Order of two Bloch levels at R in a tetragonal lattice with space group P4/mnc

A particle in the infinite continuum has H = −∇² + V, with

V = C₁ − 1.5 C₂ − 0.8 C₃
C₁ = cos x cos z + cos y cos z
C₂ = cos x cos y
C₃ = sin 2x sin y − sin x sin 2y

The coordinates are the phases bᵢ·r of the cell's reciprocal basis, so ∇² = ∂x² + ∂y² + 0.75∂z², with energies in units of ħ²b₁²/2m. Reciprocal vectors G = (h, j, l) have integer entries, and |G|² = h² + j² + 0.75l².

At Bloch vector k = (1/2, 0, 1/2), sector A is odd under (x, y, z) → (x + π, −y + π, z + π) and (−x, −y, −z). Sector B is odd under (x + π, −y + π, z + π) and (−x + π, y + π, −z + π). Bound their lowest levels, E_A and E_B, and Δ = E_B − E_A.

Bounds are rounded outwards (lower ones down, upper ones up). Percentages and bounds on Δ come from the printed numbers.

Term by term V ≥ −(1×2 + 1.5×1 + 0.8×2) = −5.1, and subdividing the cell proves V ≥ v = −3.51.

Sector A has symmetrized waves of kinetic energy 0.4375, 1.4375, 1.4375, …, of which 19 are needed.

function | kinetic energy t | mean square
f₁ = sin(x/2 + z/2) | 0.4375 | 1/2
f₂ = cos(x/2 + z/2) sin y | 1.4375 | 1/4
f₃ = sin(x/2 − z/2) cos y | 1.4375 | 1/4
f₄ = sin(x/2 − 3z/2) | 1.9375 | 1/2
f₅ = sin(3x/2 − z/2) | 2.4375 | 1/2
f₆ = sin(x/2 + 3z/2) cos y | 2.9375 | 1/4
f₇ = sin(3x/2 + z/2) cos y | 3.4375 | 1/4
f₈ = cos(3x/2 − z/2) sin y | 3.4375 | 1/4
f₉ = sin(3x/2 + 3z/2) | 3.9375 | 1/2
f₁₀ = sin(x/2 + z/2) cos 2y | 4.4375 | 1/4
f₁₁ = cos(x/2 − z/2) sin 2y | 4.4375 | 1/4
f₁₂ = sin(3x/2 − 3z/2) cos y | 4.9375 | 1/4
f₁₃ = sin(x/2 − 3z/2) cos 2y | 5.9375 | 1/4
f₁₄ = cos(3x/2 + z/2) sin 2y | 6.4375 | 1/4
f₁₅ = sin(3x/2 − z/2) cos 2y | 6.4375 | 1/4
f₁₆ = cos(5x/2 + z/2) sin y | 7.4375 | 1/4
f₁₇ = cos(x/2 + z/2) sin 3y | 9.4375 | 1/4
f₁₈ = cos(5x/2 − z/2) sin 2y | 10.4375 | 1/4
f₁₉ = cos(3x/2 − z/2) sin 3y | 11.4375 | 1/4

C₁f₁ = −(1/4) f₁ + (1/2) f₃ − (1/4) f₄ + (1/4) f₅ + (1/2) f₆ + (1/4) f₉
C₂f₁ = −(1/2) f₃ + (1/2) f₇
C₃f₁ = (1/2) f₈ − (1/2) f₁₁ + (1/2) f₁₄ − (1/2) f₁₆
Vf₁ = −0.25 f₁ + 1.25 f₃ − 0.25 f₄ + 0.25 f₅ + 0.5 f₆ − 0.75 f₇ − 0.4 f₈ + 0.25 f₉ + 0.4 f₁₁ − 0.4 f₁₄ + 0.4 f₁₆
C₁f₃ = (1/4) f₁ − (1/4) f₃ + (1/4) f₄ − (1/4) f₆ + (1/4) f₇ + (1/4) f₁₀ + (1/4) f₁₂ + (1/4) f₁₃
C₂f₃ = −(1/4) f₁ + (1/4) f₅ − (1/4) f₁₀ + (1/4) f₁₅
C₃f₃ = −(1/4) f₂ + (1/4) f₈ + (1/4) f₁₄ − (1/4) f₁₇ − (1/4) f₁₈ + (1/4) f₁₉
Vf₃ = 0.625 f₁ + 0.2 f₂ − 0.25 f₃ + 0.25 f₄ − 0.375 f₅ − 0.25 f₆ + 0.25 f₇ − 0.2 f₈ + 0.625 f₁₀ + 0.25 f₁₂ + 0.25 f₁₃ − 0.2 f₁₄ − 0.375 f₁₅ + 0.2 f₁₇ + 0.2 f₁₈ − 0.2 f₁₉

So f₁ has energy θ = 0.4375 − 0.25 = 0.1875, and squared couplings (after normalization) w₃ = 1.25²/2 = 0.78125, w₄ = 0.25² = 0.0625, w₅ = 0.25² = 0.0625, w₆ = 0.5²/2 = 0.125, w₇ = 0.75²/2 = 0.28125, w₈ = 0.4²/2 = 0.08, w₉ = 0.25² = 0.0625, w₁₁ = 0.4²/2 = 0.08, w₁₄ = 0.4²/2 = 0.08 and w₁₆ = 0.4²/2 = 0.08. Orthogonal to f₁ and f₃, H ≥ t + v ≥ 1.4375 − 3.51 = −2.0725. So E = −2.1 is a lower bound if the Schur complement of H − E on f₁ and f₃ is nonnegative. Each other function lowers that by at most the product of its couplings over t + v − E, which leaves 1/2 × [[a, b], [b, c]], with
a = 2.2875 − 0.0625/0.5275 − 0.0625/1.0275 − 0.125/1.5275 − 0.36125/2.0275 − 0.0625/2.5275 − 0.08/3.0275 − 0.08/5.0275 − 0.08/6.0275 ≥ 1.767
c = 1.64375 − 0.02/0.0275 − 0.0625/0.5275 − 0.140625/1.0275 − 0.03125/1.5275 − 0.05125/2.0275 − 0.1953125/3.0275 − 0.03125/3.5275 − 0.03125/4.5275 − 0.0903125/5.0275 − 0.02/8.0275 − 0.02/9.0275 − 0.02/10.0275 ≥ 0.51
|b| = |0.625 + 0.0625/0.5275 + 0.09375/1.0275 + 0.0625/1.5275 + 0.05375/2.0275 − 0.04/5.0275| ≤ 0.895
As a > 0 and ac ≥ b², E_A ≥ −2.1. From above, f₁ + u f₃ has energy (0.1875 + 1.25 u + 0.59375 u²)/(1 + 0.5 u²), and u = −0.82 gives E_A ≤ −0.32.

Sector B starts at t = 0.4375, 1.4375, 1.4375, …, of which 22 are needed.

function | t | mean square
g₁ = cos(x/2 + z/2) | 0.4375 | 1/2
g₂ = sin(x/2 + z/2) sin y | 1.4375 | 1/4
g₃ = cos(x/2 − z/2) cos y | 1.4375 | 1/4
g₄ = cos(x/2 − 3z/2) | 1.9375 | 1/2
g₅ = cos(3x/2 − z/2) | 2.4375 | 1/2
g₆ = cos(x/2 + 3z/2) cos y | 2.9375 | 1/4
g₇ = cos(3x/2 + z/2) cos y | 3.4375 | 1/4
g₈ = sin(3x/2 − z/2) sin y | 3.4375 | 1/4
g₉ = cos(3x/2 + 3z/2) | 3.9375 | 1/2
g₁₀ = cos(x/2 + z/2) cos 2y | 4.4375 | 1/4
g₁₁ = sin(x/2 − z/2) sin 2y | 4.4375 | 1/4
g₁₂ = cos(5x/2 + z/2) | 6.4375 | 1/2
g₁₃ = sin(3x/2 + z/2) sin 2y | 6.4375 | 1/4
g₁₄ = cos(3x/2 − z/2) cos 2y | 6.4375 | 1/4
g₁₅ = sin(5x/2 + z/2) sin y | 7.4375 | 1/4
g₁₆ = cos(5x/2 − z/2) cos y | 7.4375 | 1/4
g₁₇ = cos(3x/2 + 3z/2) cos 2y | 7.9375 | 1/4
g₁₈ = cos(5x/2 + 3z/2) cos y | 8.9375 | 1/4
g₁₉ = sin(x/2 + z/2) sin 3y | 9.4375 | 1/4
g₂₀ = cos(5x/2 + z/2) cos 2y | 10.4375 | 1/4
g₂₁ = sin(5x/2 + z/2) sin 3y | 15.4375 | 1/4
g₂₂ = sin(7x/2 + z/2) sin 2y | 16.4375 | 1/4

C₁g₁ = (1/4) g₁ + (1/2) g₃ + (1/4) g₄ + (1/4) g₅ + (1/2) g₆ + (1/4) g₉
C₂g₁ = (1/2) g₃ + (1/2) g₇
C₃g₁ = (1/2) g₈ − (1/2) g₁₁ − (1/2) g₁₃ + (1/2) g₁₅
Vg₁ = 0.25 g₁ − 0.25 g₃ + 0.25 g₄ + 0.25 g₅ + 0.5 g₆ − 0.75 g₇ − 0.4 g₈ + 0.25 g₉ + 0.4 g₁₁ + 0.4 g₁₃ − 0.4 g₁₅
C₁g₇ = (1/4) g₃ + (1/4) g₅ + (1/4) g₆ + (1/4) g₉ + (1/4) g₁₄ + (1/4) g₁₆ + (1/4) g₁₇ + (1/4) g₁₈
C₂g₇ = (1/4) g₁ + (1/4) g₁₀ + (1/4) g₁₂ + (1/4) g₂₀
C₃g₇ = (1/4) g₂ + (1/4) g₁₁ − (1/4) g₁₅ + (1/4) g₁₉ − (1/4) g₂₁ + (1/4) g₂₂
Vg₇ = −0.375 g₁ − 0.2 g₂ + 0.25 g₃ + 0.25 g₅ + 0.25 g₆ + 0.25 g₉ − 0.375 g₁₀ − 0.2 g₁₁ − 0.375 g₁₂ + 0.25 g₁₄ + 0.2 g₁₅ + 0.25 g₁₆ + 0.25 g₁₇ + 0.25 g₁₈ − 0.2 g₁₉ − 0.375 g₂₀ + 0.2 g₂₁ − 0.2 g₂₂

Here θ = 0.4375 + 0.25 = 0.6875, and w₃ = 0.25²/2 = 0.03125, w₄ = 0.25² = 0.0625, w₅ = 0.25² = 0.0625, w₆ = 0.5²/2 = 0.125, w₇ = 0.75²/2 = 0.28125, w₈ = 0.4²/2 = 0.08, w₉ = 0.25² = 0.0625, w₁₁ = 0.4²/2 = 0.08, w₁₃ = 0.4²/2 = 0.08 and w₁₅ = 0.4²/2 = 0.08. Keeping g₁ and g₇, with E = −2.1 below 1.4375 − 3.51:
a = 2.7875 − 0.03125/0.0275 − 0.0625/0.5275 − 0.0625/1.0275 − 0.125/1.5275 − 0.08/2.0275 − 0.0625/2.5275 − 0.08/3.0275 − 0.08/5.0275 − 0.08/6.0275 ≥ 1.27
c = 2.76875 − 0.05125/0.0275 − 0.0625/1.0275 − 0.03125/1.5275 − 0.0625/2.5275 − 0.0903125/3.0275 − 0.171875/5.0275 − 0.05125/6.0275 − 0.03125/6.5275 − 0.03125/7.5275 − 0.02/8.0275 − 0.0703125/9.0275 − 0.02/14.0275 − 0.02/15.0275 ≥ 0.704
|b| = |−0.375 + 0.03125/0.0275 − 0.0625/1.0275 − 0.0625/1.5275 − 0.0625/2.5275 + 0.04/3.0275 + 0.04/6.0275| ≤ 0.655
As a > 0 and ac ≥ b², E_B ≥ −2.1. From above, g₁ + u g₇ has energy (0.6875 − 0.75 u + 1.71875 u²)/(1 + 0.5 u²), and u = 0.26 gives E_B ≤ 0.59.

So far −1.78 ≤ Δ ≤ 2.69, which leaves the order open. Now let P project on a sector's n functions of least kinetic energy, listed above or not. Ritz's upper bound ignores the rest. Schur's lower bound keeps the couplings to them, but lowers V to −3.51 among them. Aronszajn's lowers W = V + 3.51 ≥ 0 to WP(PWP)⁻¹PW, and also bounds the second level, which Temple's inequality needs.

sector | n | Ritz (upper) | Schur | Aronszajn | Temple | (upper − best lower)/splitting | time
A | 1 | 0.19 | −2.43 | −2.17 | no bound | 223% | 12 ms
A | 3 | −0.33 | −1.83 | −1.65 | no bound | 124% | 11 ms
A | 7 | −0.56 | −1.20 | −1.06 | −2.82 | 47% | 5 ms
A | 19 | −0.767 | −0.826 | −0.819 | −0.904 | 4.9% | 7 ms
A | 46 | −0.7995 | −0.8023 | −0.8022 | −0.8125 | 0.25% | 13 ms
A | 105 | −0.801544 | −0.801571 | −0.801571 | −0.801802 | 0.0025% | 39 ms
A | 234 | −0.80156719 | −0.80156728 | −0.80156729 | −0.80156867 | 8.5×10⁻⁶% | 0.2 s
B | 1 | 0.69 | −2.09 | −2.08 | no bound | 261% | 7 ms
B | 3 | 0.66 | −1.66 | −1.60 | no bound | 213% | 14 ms
B | 7 | 0.47 | −0.62 | −0.44 | no bound | 86% | 9 ms
B | 19 | 0.289 | 0.227 | 0.232 | −0.195 | 5.4% | 15 ms
B | 46 | 0.2603 | 0.2585 | 0.2585 | 0.2278 | 0.17% | 25 ms
B | 105 | 0.259001 | 0.258969 | 0.258970 | 0.257915 | 0.0029% | 70 ms
B | 234 | 0.25897497 | 0.25897482 | 0.25897482 | 0.25896669 | 1.4×10⁻⁵% | 0.2 s

Hence 1.06054201 ≤ Δ ≤ 1.06054225, and A is lower. Among all the levels at this k (uncertified), E_A is shared by bands 1 and 2 and E_B is shared by bands 3 and 4.

First-order perturbation theory gives Δ = 0.5. Second order gives 0.1875 − 0.78125/1 − 0.0625/1.5 − 0.0625/2 − 0.125/2.5 − 0.36125/3 − 0.0625/3.5 − 0.08/4 − 0.08/6 − 0.08/7 ≈ −0.900 for A, which is provably too low, by about 9.3% of |Δ|. For B it gives 0.6875 − 0.03125/1 − 0.0625/1.5 − 0.0625/2 − 0.125/2.5 − 0.36125/3 − 0.0625/3.5 − 0.08/4 − 0.08/6 − 0.08/7 ≈ 0.350, which is provably too high, by about 8.6% of |Δ|.

Against E_A ≈ −0.802, at n = 7 the Ritz value, −0.568, is 0.234 too high and the Schur bound, −1.192, is 0.390 too low. The omitted part of the state has mean kinetic energy 4.2 and mean potential −1.0 (uncertified), where the bound assumes −3.51. Giving every omitted function the least of their kinetic energies, 3.4375, makes the Schur bound −1.379, which multiplies its error by 1.5. Using the floor −5.1 instead makes the Schur bound −2.074, which multiplies its error by 3.3.